A particle in a convex hexagon

The vertices are A(0, 0), B(7, 0), C(8, 1), D(6, 2), E(1, 2) and F(0, 1). Bound the lowest eigenvalue λ of the continuum −∇² with hard walls.

Bounds are rounded outwards (lower ones down, upper ones up), and mean energies are rounded up. Gaps and errors come from the printed bounds.

Each side has a linear function d that vanishes on it, and a point's distance from it is d/|∇d|.

side | function | length | value at (3, 1) | length/distance
AB | d₁ = y | 7 | 1 | 7
BC | d₂ = y + 7 − x | √2 | 5 | 2/5
CD | d₃ = 10 − x − 2y | √5 | 5 | 1
DE | d₄ = 2 − y | 5 | 1 | 5
EF | d₅ = x + 1 − y | √2 | 3 | 2/3
FA | d₆ = x | 1 | 3 | 1/3

The area is S = 14, the perimeter P = 18.0645, and the last column adds up to Q = 14.400. As d₁ + d₄ = 2, the inradius is R ≤ 2/(1 + 1) ≤ 1.000. With j = 2.4048255… the first zero of J₀, the classical inequalities for convex regions give:

name | inequality | bound
Hersch | λ ≥ (π/2R)² | 2.467
Makai | λ ≥ (πP/4S)² | 1.027
Faber–Krahn | λ ≥ πj²/S | 1.297
Pólya–Szegő | λ ≤ j²Q/2S | 2.975
Pólya | λ ≤ (πP/2S)² | 4.109

Next, |∇ψ|² = (∂yψ)² + (∂xψ)². The longest chords in these directions are 2×(0, 1) (between E and (1, 0)) and 8×(1, 0) (between F and C). On a chord t×v, the squared derivative along v costs at least π²/t², so λ ≥ π²(1/4 + 1/64) ≥ 2.621.

Barta's bound is the infimum of −∇²φ/φ for a positive φ. With φ = d₁ d₄ d₆^0.5 that ratio is

0.25/d₆² + 2/(d₁d₄).

Exact Bernstein coefficients on 6 triangles show it to be at least 1.99. At (7.9988, 0.9998), where d = (0.9998, 0.001, 0.0016, 1.0002, 7.999, 7.9988), it is 2.004. This bound is below Hersch's.

Crouzeix–Raviart elements prove λ₂ ≥ 3.30, so Temple's bound is mean − variance/(3.30 − mean). The trial states are d₁d₂d₃d₄d₅d₆ times a polynomial. The mean energy and variance below belong to the polynomial that is best for Temple, and Rayleigh's upper bound has its own.

degree | terms | mean | variance | Temple | Rayleigh | gap/Rayleigh | time
0 | 1 | 3.037 | 4.82 | no bound | 3.037 | – | 5 ms
1 | 3 | 2.735 | 1.171 | 0.662 | 2.731 | 76% | 6 ms
2 | 6 | 2.7473 | 0.472 | 1.893 | 2.710 | 30% | 8 ms
4 | 15 | 2.781 | 0.30565 | 2.192 | 2.695 | 19% | 10 ms
6 | 28 | 2.770 | 0.230 | 2.336 | 2.691 | 13% | 20 ms
8 | 45 | 2.761 | 0.194 | 2.401 | 2.6888 | 11% | 30 ms

Lehmann–Goerisch with 751 quintic finite-element functions gives 2.687480 ≤ λ ≤ 2.687487. Measured from the latter, Temple's error at degree 8 is about 220 times Rayleigh's. At D, with 153.4°, ψ grows as r^1.17, but these polynomials as r².